A particle on a graph of seven sites and eight bonds with three leads

A particle hops with amplitude −1 along the bonds 1–2, 2–3, 2–4, 3–4, 3–5, 4–6, 5–7, 6–7, and along semi-infinite chains: one at site 3, one at site 4 and one at site 7. The graph's sites have energies ε, and the chains' sites 0. Is the bottom of the spectrum, E₀, a bound state below the band edge −2?
  (a) ε = (0, 2, 2, 1, 0, 0, 2)
  (b) ε = (0, 0, 0, 0, 0, 0, 0)
  (c) ε = (2, 2, 0, 1, 0, 1, 0)
  (d) ε = (−1, 1, 1, −1, 0, −1, −1)

Bounds are rounded outwards (lower ones down, upper ones up). Percentages come from the rounded numbers as printed.

(a) No hopping is positive, so for any positive ψ, H minus the ratios Hψ/ψ is a sum of squares. The least ratio is therefore a lower bound, even if ψ is not normalizable. Let ψ change by a factor x with each step out along a chain, where the ratio is then −x − 1/x. With x = 1 and ψ = (1, 2, 3, 4, 3, 3, 2), Hψ on the graph is
  −2, 4 − 1 − 3 − 4 = −4, 6 − 2 − 4 − 3 − 3 = −6, 4 − 2 − 3 − 3 − 4 = −8, −3 − 2 = −5, −4 − 2 = −6, 4 − 3 − 3 − 2 = −4
The least ratio is −2 there and −2 outside, so E₀ ≥ −2. So nothing binds below the band. Long waves on a chain approach −2, so E₀ = −2.

(b) With x = 3/7 and ψ = (8, 21, 25, 25, 13, 13, 11), Hψ is
  −21, −8 − 25 − 25 = −58, −21 − 25 − 13 − 75/7 = −488/7, −21 − 25 − 13 − 75/7 = −488/7, −25 − 11 = −36, −25 − 11 = −36, −13 − 13 − 33/7 = −215/7
The least ratio is −215/77 there and −58/21 outside, so E₀ ≥ −215/77 ≥ −2.7923.

For an upper bound, take x = 3/7 and ψ = (2, 5, 6, 6, 3, 3, 3). A chain at site i has the amplitudes ψᵢx, ψᵢx², …, which add ψᵢ²x²/(1 − x²) to the squared norm and −2ψᵢ²x/(1 − x²) to the energy. Over the chains Σψᵢ² = 81, so ⟨H⟩ = [−2(10 + 30 + 30 + 36 + 18 + 18 + 9 + 9) − 81·(21/20)]/[128 + 81·(9/40)] ≤ −2.7700. As that is below −2, the particle binds.

Hence −2.7923 ≤ E₀ ≤ −2.7700, a gap of 2.9% of the trial state's binding energy (2.77 − 2 = 0.77). Numerically (uncertified) E₀ ≈ −2.7744, so the lower bound has 80% of the slack.

(c) With x = 4/7 and ψ = (3, 11, 26, 17, 18, 10, 16), Hψ is
  6 − 11 = −5, 22 − 3 − 26 − 17 = −24, −11 − 17 − 18 − 104/7 = −426/7, 17 − 11 − 26 − 10 − 68/7 = −278/7, −26 − 16 = −42, 10 − 17 − 16 = −23, −18 − 10 − 64/7 = −260/7
The least ratio is −213/91 there and −65/28 outside, so E₀ ≥ −213/91 ≥ −2.3407.

For an upper bound, take x = 4/7 and ψ = (1, 3, 8, 5, 6, 3, 5). Over the chains Σψᵢ² = 114, so ⟨H⟩ = [−2(3 + 24 + 15 + 40 + 48 + 15 + 30 + 15) + 2 + 18 + 25 + 9 − 114·(56/33)]/[169 + 114·(16/33)] = −5714/2467 ≤ −2.3161. As that is below −2, the particle binds.

Hence −2.3407 ≤ E₀ ≤ −2.3161, a gap of 7.8% of the trial state's binding energy (2.3161 − 2 = 0.3161). Numerically E₀ ≈ −2.3206, so the lower bound has 82% of the slack.

(d) With x = 3/8 and ψ = (6, 11, 13, 26, 10, 21, 18), Hψ is
  −6 − 11 = −17, 11 − 6 − 13 − 26 = −34, 13 − 11 − 26 − 10 − 39/8 = −311/8, −26 − 11 − 13 − 21 − 39/4 = −323/4, −13 − 18 = −31, −21 − 26 − 18 = −65, −18 − 10 − 21 − 27/4 = −223/4
The least ratio is −323/104 there and −73/24 outside, so E₀ ≥ −323/104 ≥ −3.1058.

For an upper bound, take x = 1/3 and ψ = (2, 4, 4, 9, 3, 7, 6). Over the chains Σψᵢ² = 133, so ⟨H⟩ = [−2(8 + 16 + 36 + 36 + 12 + 63 + 18 + 42) − 4 + 16 + 16 − 81 − 49 − 36 − 133·(3/4)]/[211 + 133·(1/8)] = −1866/607 ≤ −3.0741. As that is below −2, the particle binds.

Hence −3.1058 ≤ E₀ ≤ −3.0741, a gap of 3.0% of the trial state's binding energy (3.0741 − 2 = 1.0741). Numerically E₀ ≈ −3.0818, so the lower bound has 76% of the slack.